Bottom of the lowest band, from local energies, in a square lattice with plane group p4mm

A particle in the infinite continuum has H = −∇² + V, where

V = 0.4 C₁ + 0.4 C₂
C₁ = cos x + cos y
C₂ = cos 2x cos 2y

Lengths are in units of a/2π and energies of (2πħ/a)²/2m, for a square of side a. Reciprocal vectors G = (h, j) have integer entries, and |G|² = h² + j². Bound the least energy E₀, which is measured from V's mean.

Bounds are rounded outwards (lower ones down, upper ones up). Percentages come from the printed numbers.

Term by term V ≥ −(0.4×2 + 0.4×1) = −1.2, and subdividing the cell proves V ≥ v = −0.851. To improve on E₀ ≥ −0.851, write H = (∇ + ∇S)†·(∇ + ∇S) + ε, with S real and periodic. Here ε = V + ∇²S − |∇S|² is the local energy of exp(−S). The first term is nonnegative and annihilates exp(−S), so min ε ≤ E₀ ≤ max ε (Barta).

Build S from C₁ and C₂. Each symmetrized wave C below has −∇²C = tC, so its coefficient in ∇Cᵢ·∇Cⱼ is that in CᵢCⱼ times (tᵢ + tⱼ − t)/2.

wave | t | size at most
C₁ | 1 | 2
C₂ | 8 | 1
C₃ = cos x cos y | 2 | 1
C₄ = cos 2x + cos 2y | 4 | 2
C₅ = cos 2x cos y + cos x cos 2y | 5 | 2
C₆ = cos 3x cos 2y + cos 2x cos 3y | 13 | 2
C₇ = cos 4x + cos 4y | 16 | 2
C₈ = cos 4x cos 4y | 32 | 1

C₁² = 1 + 2 C₃ + (1/2) C₄, so |∇C₁|² = 1 − (1/2) C₄
C₁C₂ = (1/2) C₅ + (1/2) C₆, so ∇C₁·∇C₂ = C₅ − C₆
C₂² = 1/4 + (1/4) C₇ + (1/4) C₈, so |∇C₂|² = 2 − 2 C₈

For S = s₁C₁ + s₂C₂, ε has mean −s₁² − 2 s₂², and its terms include C₁ times 0.4 − s₁ and C₂ times 0.4 − 8 s₂.

The coefficients 0.4 and 0.05 would make ∇²S cancel V. Taking just that, S = 0.4 C₁ + 0.05 C₂ gives
ε = −0.165 + 0.08 C₄ − 0.04 C₅ + 0.04 C₆ + 0.005 C₈.
The waves add up to at most 0.3250 in size, so E₀ ≥ −0.490.

Tuned for the true minimum, S = 0.31 C₁ + 0.042 C₂ gives
ε = −0.099628 + 0.09 C₁ + 0.064 C₂ + 0.04805 C₄ − 0.02604 C₅ + 0.02604 C₆ + 0.003528 C₈.
At (π, π/2), ε ≈ −0.250, and subdivision proves −0.263 ≤ ε ≤ 0.25 everywhere.

Since min ε is concave in S, it can be maximized numerically, and then proved by subdivision. The listed waves join S in order of their terms' sizes in the last ε above. The shortfall is measured from the upper end of −0.1543966 ≤ E₀ ≤ −0.1543965, which Ritz's method and a Schur complement give in 493 fully symmetric functions (the ground state is positive, so it has that symmetry).

waves in S | rounded coefficients of C₁, C₂ | E₀ ≥ | relative shortfall | time
C₁ and C₂ | 0.31, 0.042 | −0.263 | 70% | 20 ms
+ C₄, C₅ | 0.36, 0.042 | −0.195 | 26% | 33 ms
+ C₃, C₆, C₇, C₈ | 0.38, 0.047 | −0.169 | 9.5% | 72 ms
+ 8 more from the previous row's ε | 0.38, 0.048 | −0.15526 | 0.56% | 0.2 s
+ 16 more from the previous row's ε | 0.38, 0.049 | −0.154413 | 0.011% | 1.4 s

Second-order perturbation theory gives −0.4²×1/1 − 0.4²×(1/4)/8 ≈ −0.1650, which is provably too low, by about 6.9% of |E₀|.

Scale V by λ, and compare the first row's bound and relative shortfall with those of the Schur complement on the 6 functions of least t, which lowers λV among the rest to a floor proved afresh for each λ. Barta's bounds use the unrounded coefficients.

λ | E₀ at most | floor of λV | rounded coefficients in S | Barta | Schur
0.25 | −0.010268633 | −0.213 | 0.10, 0.012 | −0.0186 (81%) | −0.010268654 (0.00020%)
1 | −0.1543965 | −0.851 | 0.31, 0.042 | −0.263 (70%) | −0.154412 (0.010%)
4 | −1.5363 | −3.41 | 0.55, 0.16 | −1.81 (18%) | −1.5407 (0.29%)
16 | −8.74 | −13.7 | 1.0, 0.52 | −9.25 (5.8%) | −9.28 (6.2%)

Barta's bound is the higher only at λ = 16.